Concavity between exact solutions for a linear rotor in an axial field

(a) A linear rotor has H = L² + V with V = −(10/3) cos θ − cos²θ, in units of its rotational constant. E₀ is its lowest energy. Enclose E₀ using nearby potentials whose lowest states are known in closed form.
(b) As in (a), with V = −5 cos θ − (9/4) cos²θ.
(c) As in (a), with V = −(20/3) cos θ − 4 cos²θ.

Bounds, including those on roots, are rounded outwards (lower ones down, upper ones up). Gaps and percentages come from the rounded numbers as printed.

(a) The ground state has no node, so work among functions of θ alone. Here ∇²ψ = ψ″ + ψ′ cot θ, with weight sin θ. With c = cos θ ∈ [−1, 1], V = −c² − 10c/3.

Let λ be the coefficient of c in V, here −10/3. The lowest level E(λ) is a minimum of linear functions, so it is concave. With φ = e^c,
  Hφ = [(λ + 2)c − 1]φ
  H(cφ) = [(λ + 4)c² + c − 2]φ
  H(c²φ) = [(λ + 6)c³ + 5c² − 4c − 2]φ
At λ = −2N − 2, H keeps polynomials of degree N in c, times φ. The N + 1 eigenfunctions so found have at most N nodes in 0 < θ < π, so they are the lowest.

N = 0, λ = −2: E = −1.

N = 1, λ = −4: the matrix [[−1, −2], [−2, 1]] has the characteristic polynomial E² − 5, with lowest root −√5, between −2.2361 and −2.236.

N = 2, λ = −6: the matrix [[−1, −2, −2], [−4, 1, −4], [0, −2, 5]] has the characteristic polynomial E³ − 5E² − 17E + 53, with lowest root between −3.6469 and −3.6468.

The chord from N = 0 to 1 lies under the curve, so E₀ ≥ (1/3)(−1) + (2/3)(−2.2361) ≥ −1.8241. The chord from N = 2 to 1, continued, lies over it: E₀ ≤ (4/3)(−2.236) − (1/3)(−3.6469) ≤ −1.7657.

A trial state does better. Take ψ = 1 + 5c/3 + c², so that ψ′ = (−2c − 5/3) sin θ. Averaging over the normalized measure, ⟨cⁿ⁺²⟩/⟨cⁿ⟩ = (n + 1)/(n + 3) and odd moments vanish, so ⟨c²⟩ = 1/3, ⟨c⁴⟩ = 1/5 and ⟨c⁶⟩ = 1/7. Then
  norm = ⟨c⁴ + 10c³/3 + 43c²/9 + 10c/3 + 1⟩ = 1/5 + 43/27 + 1 = 377/135
  kinetic = ⟨−4c⁴ − 20c³/3 + 11c²/9 + 20c/3 + 25/9⟩ = −4/5 + 11/27 + 25/9 = 322/135
  potential = ⟨−c⁶ − 20c⁵/3 − 143c⁴/9 − 520c³/27 − 109c²/9 − 10c/3⟩ = −1/7 − 143/45 − 109/27 = −6953/945
and E₀ ≤ (322/135 − 6953/945)/(377/135) = −4699/2639 < −1.7805.

So −1.8241 ≤ E₀ ≤ −1.7805, a gap of 1.7% of the zero-point energy (2.54). Numerically (uncertified) E₀ ≈ −1.79655. On the same scale the lower bound misses it by 1.1%, and the upper bounds −1.7657 and −1.7805 by 1.2% and 0.63%.

(b) With c = cos θ ∈ [−1, 1], V = −9c²/4 − 5c.

Let λ be the coefficient of c in V, here −5. With φ = e^(3c/2),
  Hφ = [(λ + 3)c − 9/4]φ
  H(cφ) = [(λ + 6)c² − c/4 − 3]φ
  H(c²φ) = [(λ + 9)c³ + 15c²/4 − 6c − 2]φ
At λ = −3N − 3, H keeps polynomials of degree N in c, times φ.

N = 0, λ = −3: E = −9/4.

N = 1, λ = −6: the matrix [[−9/4, −3], [−3, −1/4]] has the characteristic polynomial E² + 5E/2 − 135/16, with lowest root −5/4 − √10, between −4.4123 and −4.4122.

N = 2, λ = −9: the matrix [[−9/4, −3, −2], [−6, −1/4, −6], [0, −3, 15/4]] has the characteristic polynomial E³ − 5E²/4 − 717E/16 + 3897/64, with lowest root between −6.7397 and −6.7396.

The chord from N = 0 to 1 lies under the curve, so E₀ ≥ (1/3)(−2.25) + (2/3)(−4.4123) ≥ −3.6916. The chord from N = 2 to 1, continued, lies over it: E₀ ≤ (4/3)(−4.4122) − (1/3)(−6.7397) ≤ −3.6363.

A rough trial state does no better. Take ψ = 1 + 3c + 2c², so that ψ′ = (−4c − 3) sin θ. Averaging over the normalized measure, ⟨cⁿ⁺²⟩/⟨cⁿ⟩ = (n + 1)/(n + 3) and odd moments vanish, so ⟨c²⟩ = 1/3, ⟨c⁴⟩ = 1/5 and ⟨c⁶⟩ = 1/7. Then
  norm = ⟨4c⁴ + 12c³ + 13c² + 6c + 1⟩ = 4/5 + 13/3 + 1 = 92/15
  kinetic = ⟨−16c⁴ − 24c³ + 7c² + 24c + 9⟩ = −16/5 + 7/3 + 9 = 122/15
  potential = ⟨−9c⁶ − 47c⁵ − 357c⁴/4 − 157c³/2 − 129c²/4 − 5c⟩ = −9/7 − 357/20 − 43/4 = −1046/35
and E₀ ≤ (122/15 − 1046/35)/(92/15) = −571/161 < −3.5465.

So −3.6916 ≤ E₀ ≤ −3.6363, a gap of 1.5% of the zero-point energy (3.58). Numerically (uncertified) E₀ ≈ −3.66628. On the same scale the lower bound misses it by 0.71%, and the upper bounds −3.6363 and −3.5465 by 0.84% and 3.3%.

(c) With c = cos θ ∈ [−1, 1], V = −4c² − 20c/3.

Let λ be the coefficient of c in V, here −20/3. With φ = e^(2c),
  Hφ = [(λ + 4)c − 4]φ
  H(cφ) = [(λ + 8)c² − 2c − 4]φ
  H(c²φ) = [(λ + 12)c³ + 2c² − 8c − 2]φ
At λ = −4N − 4, H keeps polynomials of degree N in c, times φ.

N = 0, λ = −4: E = −4.

N = 1, λ = −8: the matrix [[−4, −4], [−4, −2]] has the characteristic polynomial E² + 6E − 8, with lowest root −3 − √17, between −7.1232 and −7.1231.

N = 2, λ = −12: the matrix [[−4, −4, −2], [−8, −2, −8], [0, −4, 2]] has the characteristic polynomial E³ + 4E² − 68E − 16, with lowest root between −10.3941 and −10.394.

The chord from N = 0 to 1 lies under the curve, so E₀ ≥ (1/3)(−4) + (2/3)(−7.1232) ≥ −6.0822. The chord from N = 2 to 1, continued, lies over it: E₀ ≤ (4/3)(−7.1231) − (1/3)(−10.3941) ≤ −6.0327.

A rough trial state does no better. Take ψ = 1 + 5c + 5c², so that ψ′ = (−10c − 5) sin θ. Averaging over the normalized measure, ⟨cⁿ⁺²⟩/⟨cⁿ⟩ = (n + 1)/(n + 3) and odd moments vanish, so ⟨c²⟩ = 1/3, ⟨c⁴⟩ = 1/5 and ⟨c⁶⟩ = 1/7. Then
  norm = ⟨25c⁴ + 50c³ + 35c² + 10c + 1⟩ = 5 + 35/3 + 1 = 53/3
  kinetic = ⟨−100c⁴ − 100c³ + 75c² + 100c + 25⟩ = −20 + 25 + 25 = 30
  potential = ⟨−100c⁶ − 1100c⁵/3 − 1420c⁴/3 − 820c³/3 − 212c²/3 − 20c/3⟩ = −100/7 − 284/3 − 212/9 = −8348/63
and E₀ ≤ (30 − 8348/63)/(53/3) = −6458/1113 < −5.8023.

So −6.0822 ≤ E₀ ≤ −6.0327, a gap of 1.1% of the zero-point energy (4.61). Numerically (uncertified) E₀ ≈ −6.06047. On the same scale the lower bound misses it by 0.47%, and the upper bounds −6.0327 and −5.8023 by 0.60% and 5.6%.